9 + 8 unequal charges on the sphere S² with the Coulomb repulsion 1/r

17 classical particles lie on the unit sphere in ℝ³: 9 of kind A with charge q = 1 and 8 of kind B with charge q = 2. A pair at chord distance r has the energy qq′ times 1/r. Enclose the lowest total energy E₀.

Bounds are rounded outwards (lower ones down, upper ones up). Unless stated otherwise, gaps come from the printed bounds.

With t = x·y = 1 − r²/2, two unit charges have f(t) = 1/(2 − 2t)^(1/2). The zonal polynomials of S² are P₁ = t, P₂ = (3t² − 1)/2, P₃ = (5t³ − 3t)/2, P₄ = (35t⁴ − 30t² + 3)/8, … By the addition theorem, Σ_ij z_i z_j P_k(t_ij) ≥ 0 for any weights z.

First take z = q. Then any h = Σ c_k P_k ≤ f with c₁, c₂, … ≥ 0 gives E₀ ≥ [625c₀ − 41h(1)]/2, as Σq = 25 and Σq² = 41. That is the Delsarte–Yudin problem for M = 625/41 ≈ 15.244 equal particles. If their low multipoles vanished, a particle's partners would have Σ t^j = M⟨t^j⟩ − 1, with the uniform average ⟨t^j⟩, that is −1, 4.0813, −1, 2.0488, −1, 1.1777, … The best h of degree m touches f at the nodes t of their Gauss or Radau rule, with weights w, and proves 20.5 Σ w f. The table uses the unrounded t and w.
m | t (w) | f(t) | lower bound
1 | −0.070 (14.24) | 0.6835 | 199.5
2 | −1 (3.5), 0.233 (10.74) | 0.5000, 0.8072 | 213.6
3 | −0.620 (6.87), 0.442 (7.37) | 0.5556, 0.9466 | 221.33
4 | −1 (1.46), −0.383 (6.87), 0.523 (5.91) | 0.5000, 0.6014, 1.024 | 223.72
5 | −0.832 (3.21), −0.207 (5.87), 0.558 (5.16) | 0.5224, 0.6436, 1.064 | 224.474

A single h touches f at the same t for all pairs, whatever their charges. Instead give pairs of the kinds a and b their own h_ab = c_ab + Σ G_k[a, b] P_k ≤ f. If the matrices G_k are positive semidefinite, each multipole term T_k = ½ Σ_ij q_i q_j G_k[a_i, a_j] P_k(t_ij) is nonnegative, and E is a constant plus Σ_pairs qq′(f − h_ab) + Σ T_k. A certificate of degree 4, checked in interval arithmetic, is
h_AA = 0.85089 + 0.6006 P₁ + 0.3772 P₂ + 0.2113 P₃ + 0.0838 P₄
h_AB = 0.84363 + 0.5637 P₁ + 0.3287 P₂ + 0.1607 P₃ + 0.052 P₄
h_BB = 0.83313 + 0.5291 P₁ + 0.2865 P₂ + 0.1229 P₃ + 0.0323 P₄
The G_k pass an exact positivity test, with determinants 2.0×10⁻⁵, 2.4×10⁻⁵, 0.00014, 2.7×10⁻⁶. The constant is qq′c_ab for each pair, less ½q² Σ_k G_k[a, a] for each particle:
E₀ ≥ 36 × 0.85089 + 144 × 0.84363 + 112 × 0.83313 − 4.5 × 1.2729 − 16 × 0.9708 = 224.16447.

Semidefinite programs give the best certificates. The middle columns are the dual optimum's nearest shell with at least 0.05 partners, as t (partners), and are uncertified.
degree | A around A | A around B | B around B | lower bound | seconds
1 | −0.015 (8) | −0.058 (9) | −0.103 (7) | 199.6 | 0.05
2 | 0.31 (6.64) | 0.249 (6.4) | 0.184 (5.52) | 213.8 | 0.07
4 | 0.641 (3.65) | 0.546 (3.33) | 0.438 (3.35) | 224.17 | 0.1
5 | 0.705 (2.55) | 0.588 (3.1) | 0.452 (3) | 225.158 | 0.1
7 | 0.712 (1.4) | 0.6 (3.84) | 0.452 (2.26) | 225.305 | 0.3
12 | 0.707 (1.34) | 0.602 (3.86) | 0.471 (2.03) | 225.348 | 0.6
20 | 0.707 (1.35) | 0.601 (3.84) | 0.472 (2.04) | 225.349 | 0.8

The best of 800 numerical descents (point group Cs) has its nearest pairs in these ranges (up to four in a row).
pairs | t (partners) | energy of all such pairs
A around A | 0.71 to 0.63 (1.78), 0.23 (0.22), 0.12 to 0.01 (2.67), −0.21 to −0.31 (1.56) | 28.4303
A around B | 0.65 to 0.57 (3.38), 0.03 to −0.1 (1.63), −0.16 (0.25), −0.22 (0.25) | 115.6439
B around B | 0.53 to 0.44 (1.75), 0.37 to 0.33 (0.75), −0.03 (0.25), −0.11 to −0.2 (2) | 81.3841
So 225.349 ≤ E₀ ≤ 225.459. Relative to the correlation energy (the 66.54 saved over random positions), the gap is 1.5% with a single h of degree 5, and with matrices 39% at degree 1, 18% at 2, 1.9% at 4, 0.45% at 5, 0.23% at 7, 0.17% at 12 and 0.17% at 20.

From unrounded values, the last gap comes from f − h on AB pairs (18%), f − h on BB pairs (17%), T₅ (14%), T₆ (9%) and other terms, each no larger (42% in all). In the degree-20 certificate, the top eigenvectors of G₁, G₂, …, times the charges, weight a B 1.83, 1.66, 1.43, 1.13, 0.75, 0.2 times as much as an A, against the charge ratio 2.